A particle in a convex octagon

The vertices are A(1, 0), B(4, 1), C(6, 2), D(7, 3), E(6, 5), F(3, 5), G(1, 3) and H(0, 1). Bound the lowest eigenvalue λ of the continuum −∇² with hard walls.

Bounds are rounded outwards (lower ones down, upper ones up), and mean energies are rounded up. Gaps and errors come from the printed bounds.

Each side has a linear function d that vanishes on it, and a point's distance from it is d/|∇d|.

side | function | length | value at (4, 3) | length/distance
AB | d₁ = 3y + 1 − x | √10 | 6 | 5/3
BC | d₂ = 2y + 2 − x | √5 | 4 | 5/4
CD | d₃ = y + 4 − x | √2 | 3 | 2/3
DE | d₄ = 17 − 2x − y | √5 | 6 | 5/6
EF | d₅ = 5 − y | 3 | 2 | 3/2
FG | d₆ = x + 2 − y | 2√2 | 3 | 4/3
GH | d₇ = 2x + 1 − y | √5 | 6 | 5/6
HA | d₈ = x + y − 1 | √2 | 6 | 1/3

The area is S = 21.5, the perimeter P = 18.527, and the last column adds up to Q = 8.4167. As d₂ + d₅ + d₆ = 9, the inradius is R ≤ 9/(√5 + 1 + √2) ≤ 1.936. With j = 2.4048255… the first zero of J₀, the classical inequalities for convex regions give:

name | inequality | bound
Hersch | λ ≥ (π/2R)² | 0.6583
Makai | λ ≥ (πP/4S)² | 0.4580
Faber–Krahn | λ ≥ πj²/S | 0.8450
Pólya–Szegő | λ ≤ j²Q/2S | 1.132
Pólya | λ ≤ (πP/2S)² | 1.833

Next, |∇ψ|² = (5/6)(∂yψ)² + (1/10)(2∂xψ + ∂yψ)² + (1/15)(3∂xψ − ∂yψ)². The longest chords in these directions are (13/3)×(0, 1) (between F and (3, 2/3)), (16/5)×(2, 1) (between H and (32/5, 21/5)) and (3/2)×(3, −1) (between D and (5/2, 9/2)). On a chord t×v, the squared derivative along v costs at least π²/t², so λ ≥ π²(15/338 + 5/512 + 4/135) ≥ 0.8268.

Barta's bound is the infimum of −∇²φ/φ for a positive φ. With φ = d₁^0.4 d₂^0.5 d₃^0.3 d₄^0.7 d₅^0.6 d₆^0.5 d₇^0.5 d₈^0.8 that ratio is

2.4/d₁² + 1.25/d₂² + 0.42/d₃² + 1.05/d₄² + 0.24/d₅² + 0.5/d₆² + 1.25/d₇² + 0.32/d₈² − 2.8/(d₁d₂) − 0.96/(d₁d₃) + 0.56/(d₁d₄) + 1.44/(d₁d₅) + 1.6/(d₁d₆) + 2/(d₁d₇) − 1.28/(d₁d₈) − 0.9/(d₂d₃) + 1.2/(d₂d₅) + 1.5/(d₂d₆) + 2/(d₂d₇) − 0.8/(d₂d₈) − 0.42/(d₃d₄) + 0.36/(d₃d₅) + 0.6/(d₃d₆) + 0.9/(d₃d₇) − 0.84/(d₄d₅) + 0.7/(d₄d₆) + 2.1/(d₄d₇) + 3.36/(d₄d₈) − 0.6/(d₅d₆) − 0.6/(d₅d₇) + 0.96/(d₅d₈) − 1.5/(d₆d₇) − 0.8/(d₇d₈).

Exact Bernstein coefficients on 18 triangles show it to be at least 0.788. At (3.5, 3), where d = (6.5, 4.5, 3.5, 7, 2, 2.5, 5, 5.5), it is 0.7900. This bound is below Faber–Krahn's.

Crouzeix–Raviart elements prove λ₂ ≥ 1.88, so Temple's bound is mean − variance/(1.88 − mean). The trial states are d₁d₂d₃d₄d₅d₆d₇d₈ times a polynomial. The mean energy and variance below belong to the polynomial that is best for Temple, and Rayleigh's upper bound has its own.

degree | terms | mean | variance | Temple | Rayleigh | gap/Rayleigh | time
0 | 1 | 1.244 | 1.31 | no bound | 1.244 | – | 10 ms
1 | 3 | 1.266 | 1.23 | no bound | 1.221 | – | 10 ms
2 | 6 | 1.192 | 1.03 | no bound | 1.110 | – | 9 ms
4 | 15 | 1.190 | 0.842 | no bound | 1.069 | – | 10 ms
6 | 28 | 1.189 | 0.734 | 0.126 | 1.052 | 88% | 20 ms
8 | 45 | 1.181 | 0.6675 | 0.226 | 1.0452 | 78% | 50 ms

Lehmann–Goerisch with 956 quintic finite-element functions gives 1.038963 ≤ λ ≤ 1.038966. Measured from the latter, Temple's error at degree 8 is about 130 times Rayleigh's. At B, with 171.9°, ψ grows as r^1.05, but these polynomials as r².